Cutting planes from counting electrons and coupling spins: two empty orbitals and four lone pairs of the molecule O=CC=NO with its O1–C2 bond stretched to 2.45 Å

The molecule C₂H₃NO₂ (SMILES O=CC=NO, with its heavy atoms numbered from the left), with its O1–C2 bond stretched from 1.20 to 2.45 Å. It lies in the xy plane. We keep 8 electrons in 6 localized RHF/6-31G* orbitals, and freeze the other 30. Filled in the mean field: 1 = s(O1), 2 = sp(C2), 3 = p(O1), 4 = pz(O1). Empty: 5 = pz(C2), 6 = p′(O1).

H = Σ h_pq E_pq + ½ Σ (pq|rs)(E_pq E_rs − δ_qr E_ps), where E_pq = a_p†a_q + b_p†b_q, and a and b annihilate up and down electrons. Our bounds are for this finite model, defined by these rounded integrals, with h_pq = h_qp, (pq|rs) = (qp|rs) = (rs|pq) and all others zero. All energies are in millihartree.
h11 = −5271, h22 = −2763, h33 = −4602, h44 = −4600, h55 = −2063, h66 = −4500, h12 = −75, h16 = −90, h26 = −534, h45 = 108
(11|11) = 795, (11|22) = 288, (11|33) = 764, (11|44) = 764, (11|55) = 206, (11|66) = 738, (22|22) = 607, (22|33) = 283, (22|44) = 283, (22|55) = 511, (22|66) = 334, (33|33) = 792, (33|44) = 712, (33|55) = 204, (33|66) = 690, (44|44) = 790, (44|55) = 205, (44|66) = 690, (55|55) = 588, (55|66) = 245, (66|66) = 746
(12|12) = 9, (13|13) = 156, (14|14) = 156, (16|16) = 146, (23|23) = 3, (24|24) = 3, (25|25) = 62, (26|26) = 60, (34|34) = 39, (36|36) = 38, (45|45) = 2, (46|46) = 38, (56|56) = 5
(11|12) = 1, (11|16) = −5, (11|26) = 120, (11|45) = −27, (22|12) = 5, (22|16) = 45, (22|26) = −87, (22|45) = 8, (33|12) = 2, (33|16) = 4, (33|26) = 109, (33|45) = −24, (44|12) = 2, (44|16) = 4, (44|26) = 109, (44|45) = −28, (55|12) = −1, (55|16) = 29, (55|26) = −90, (55|45) = 12, (66|12) = 5, (66|16) = 12, (66|26) = 107, (66|45) = −21
(12|16) = 35, (12|26) = 3, (13|23) = 1, (13|36) = 4, (14|15) = −8, (14|24) = 1, (14|25) = 6, (14|46) = 4, (15|25) = −2, (15|56) = 1, (16|26) = −3, (16|45) = 2, (23|36) = 9, (24|25) = 4, (24|46) = 9, (24|56) = −1, (25|46) = 1, (25|56) = −17, (26|45) = −8, (34|35) = −2, (46|56) = −2

How far can a lower bound on the energy E of the lowest singlet be raised by linear inequalities that can be derived by hand, with no new matrix conditions? The variational 2-RDM (two-electron reduced density matrix) lower bound, or bootstrap, is a semidefinite program. Its unknowns are the one- and two-body moments (expectation values), and it minimizes ⟨H⟩ under conditions that the true state meets. The moments that it finds, the minimizer, need not be those of any state. They can be taken real, and averaged over spin rotations and the changes of orbitals' signs that leave H unchanged. We start with the sum rules ⟨N⟩ = 8, ⟨E_pq N⟩ = 8⟨E_pq⟩ and ⟨S²⟩ = 0, and with ⟨O†O⟩ ≥ 0 for every O that removes two electrons (the P condition), adds two (Q) or moves one (G). At each step we try several further conditions, and keep the cheapest that gains at least three quarters as much as the best.

For orbital 1, say, n1 = E11, m1 = 2 − n1, q1 = n1 − 1, S1 is its spin, and z1, s1 and d1 project on zero, single and double occupation. A configuration lists the number of electrons in each orbital. The upper bound comes from a truncated configuration-interaction (CI) trial state, here CI in the configurations 212111, 222110, 222200, 202112, 212201, 222002, 220202, 202220, 122111, 202202, 022202 and 202022, at −19904.122. Its main configurations, with their weights rounded down, are 212111 63.1%, 222110 18.3%, 222200 15.6%, 202112 0.80%, 212201 0.75%, 222002 0.45%. We build several such states with the help of full CI, which is affordable here, and pick one with a small error. Full CI also guides the search, by showing how much is left to gain. Numbers are computed in floating point unless they are called proved. Proved bounds are rounded outwards. Unproved energies and gains can be off by 1 in their last digit, as we round them so that they add up. Working uses the printed numbers, an expectation value given without working uses the unrounded moments, and a 0 may be a small number rounded.

Step 1. P, Q and G give −19916.484, which leaves a gap of 12.362. We show a few of the moments, rounded, in units of 10⁻⁴. We mostly pick ones that differ a lot from the trial state's, or that a test below depends on.
moment | meaning | trial state | minimizer
m2 | holes in sp(C2) | 6619 | 5287
q4 | excess electrons in pz(O1) | 1653 | 4215
s4 | pz(O1) singly occupied | 8243 | 5428
m2n6 | holes in sp(C2) times electrons in p′(O1) | 6777 | 6842
m3q4 | holes in p(O1) times excess electrons in pz(O1) | 62 | 988
q4q5 | excess electrons in pz(O1) times excess electrons in pz(C2) | −1629 | −3892
E62² | a pair from sp(C2) to p′(O1) | −1024 | −2901
Against the trial state, the minimizer changes the terms of H that move no electrons by −22.33. Among the others, it saves most on moving a pair from sp(C2) to p′(O1) (−11.26), then a pair from sp(C2) to pz(C2) (−5.04), then a pair from p(O1) to p′(O1) (−4.63).

To find the numbered tests, we scan thousands of simple inequalities at the minimizer, and pick a few that it breaks, favouring short ones with a large estimated gain.

(1) X = n6 − m2, the electrons in sp(C2) and p′(O1) less 2, takes integer values, so X² ≥ X.
⟨X⟩ = ⟨n6 − m2⟩ = 5947 − 5287 = 660
⟨X²⟩ = ⟨m2 + n6 + 2 z2 + 2 d6 − 2 m2n6⟩ = 5287 + 5947 + 2(536) + 2(752) − 2(6842) = 126
⟨½X(X − 1)⟩ = ½(126) − ½(660) = −267, which is impossible. The trial state gives 136. Mixing in 267/403 ≈ 66% of the trial state would repair it, so alone it can close at most that much of the gap.

(2) An odd number of electrons in p(O1) and pz(C2) leaves a net spin. With Y = m3 − 2 q4 − q5 and T = S3 + S5, Y + 2Tz is odd, so its square is at least 1, and averaging over rotations gives 3Y² + 4T² ≥ 3.
⟨Y²⟩ = ⟨5 + m3 + 2 z3 − 4 s4 − s5 − 4 m3q4 − 2 m3q5 + 4 q4q5⟩ = 50000 + 998 + 2(148) − 4(5428) − 5980 − 4(988) − 2(11) + 4(−3892) = 4060
⟨T²⟩ = ⟨¾ s3 + ¾ s5 + 2 S3·S5⟩ = ¾(702) + ¾(5980) + 2(−741) = 3529.5
⟨3Y² + 4T² − 3⟩ = 3(4060) + 4(3529.5) − 30000 = −3702, which is impossible. The trial state gives 1537. So alone it can close at most 3702/5239 ≈ 71% of the gap.

(3) The spin of pz(C2) can couple to sp(C2) only while that holds one electron, and S2·S5 is −¾ in a singlet and ¼ in a triplet. So S2·S5 ≤ ¼ s2.
⟨¼ s2 − S2·S5⟩ = ¼(4216) − 1194 = −140, which is impossible. The trial state gives 32. So alone it can close at most 140/172 ≈ 81% of the gap.

A condition's cost is its number of Lagrange multipliers: one for an equation or inequality, and r(r + 1)/2 for each spin block with r rows, which makes 2034 for P, Q and G. Its gain is the rise in the bound when we add it and solve again.
condition | cost | gain
(1) alone | 1 | 0.671
(2) alone | 1 | 0.499
(3) alone | 1 | 0.644
(1), (2) and (3) | 3 | 1.356
(1) for every choice of orbitals | 15 | 0.671
(3) for every choice of orbitals | 30 | 0.644
(2) for every choice of orbitals | 60 | 0.536
We keep (1), (2) and (3), and the gap falls to 11.006.

Step 2.
moment | meaning | trial state | minimizer
m2 | holes in sp(C2) | 6619 | 5117
q4 | excess electrons in pz(O1) | 1653 | 4359
q5 | excess electrons in pz(C2) | −1709 | −4172
s4 | pz(O1) singly occupied | 8243 | 5200
E62² | a pair from sp(C2) to p′(O1) | −1024 | −2662

(4) An orbital that is empty or doubly occupied acts as a spin ½ (Anderson's pseudospin), which adding a pair flips. W = ¼[(n5 − 1)(n6 − 1) + (E56² + E65²)] is a product of the pseudospins of pz(C2) and p′(O1). It is ¼ or −¾ if neither is singly occupied, and otherwise 0. So W ≤ ¼(1 − s5).
⟨¼(1 − s5) − W⟩ = ⟨¼ + ¼ q5 − ¼ s5 − ¼ q5n6 − ½ E65²⟩ = 2500 + ¼(−4172) − ¼(5596) − ¼(−241) − ½(432) ≈ −98, which is impossible. The trial state gives 61. So alone it can close at most 98/159 ≈ 62% of the gap.

(5) W = 3 S2·S6 − 5 S2·S5 vanishes unless sp(C2) has an unpaired electron. If only orbital 6 has one too, W ≥ −9/4, and if only 5 has, W ≥ −5/4. If both have, W is −½ in the quartet and −3 or 4 in the doublets. So W ≥ −3 s2.
⟨3 s2 + 3 S2·S6 − 5 S2·S5⟩ = 3(4194) + 3(−2758) − 5(1049) = −937, which is impossible. The trial state gives 980. So alone it can close at most 937/1917 ≈ 49% of the gap.

condition | cost | gain
(4) alone | 1 | 0.152
(5) alone | 1 | 0.376
(4) and (5) | 2 | 0.442
(4) for every choice of orbitals | 30 | 0.166
(5) for every choice of orbitals | 120 | 0.376
We keep (5) alone, and the gap falls to 10.630.

Step 3.
moment | meaning | trial state | minimizer
q4 | excess electrons in pz(O1) | 1653 | 3848
s4 | pz(O1) singly occupied | 8243 | 5778
s5 | pz(C2) singly occupied | 8243 | 6008
E42² | a pair from sp(C2) to pz(O1) | 43 | 529
E62² | a pair from sp(C2) to p′(O1) | −1024 | −2511

(6) W = ¼[(n2 − 1)(n4 − 1) + (E24² + E42²)] is a product of the pseudospins of sp(C2) and pz(O1). It is ¼ or −¾ if neither is singly occupied, and otherwise 0. So W ≤ ¼(1 − s4).
⟨¼(1 − s4) − W⟩ = ⟨¼ − ¼ q4 − ¼ s4 + ¼ m2q4 − ½ E42²⟩ = 2500 − ¼(3848) − ¼(5778) + ¼(80) − ½(529) = −151, which is impossible. The trial state gives 34. So alone it can close at most 151/185 ≈ 82% of the gap.

A triangle inequality says that the probabilities of an occupation pattern on three spin orbitals and of its opposite have a nonnegative sum.
condition | cost | gain
(6) alone | 1 | 0.162
(4) alone | 1 | 0.066
(6) for every choice of orbitals | 30 | 0.183
(4) for every choice of orbitals | 30 | 0.183
all triangle inequalities | 440 | 0.000
We keep (6) alone, and the gap falls to 10.468.

One more scan finds no promising inequality that differs much from the earlier tests, so we stop.

Erdahl's T1 condition is ⟨O†O + OO†⟩ ≥ 0 for any sum O of products of three annihilators. The three-body terms cancel. T2 is like T1, but for products of a creator followed by two annihilators. T2′ extends T2 by letting each of its two squares add its own single annihilators, on any of the same orbitals, to O.
These three additions cost 5, and close 15% of the gap. Leaving out each addition in turn would lose 0.572, 0.496 and 0.162. For comparison, P, Q and G would leave 6.248 with all of T1 at a cost of 2695, or 3.476 with all of T2′ at a cost of 30201. On top of all of T2′, our inequalities would add next to nothing.

For the conditions that we kept, the Lagrange multipliers write H as a constant plus terms with nonnegative expectation values (a sum-of-squares certificate, too long to print). Rounding them and the trial state, checking in exact arithmetic and rounding the result outwards proves −19914.590 ≤ E ≤ −19904.121.
Evaluating the certificate in the trial state shows where the remaining gap is, rounded so as to add up: 0.673 in P, 3.497 in Q, 5.010 in G, 0.431 in (1), (2) and (3), 0.793 in (5) and 0.064 in (6). Full CI gives −19904.958, so 0.836 of the gap is the trial state's own error.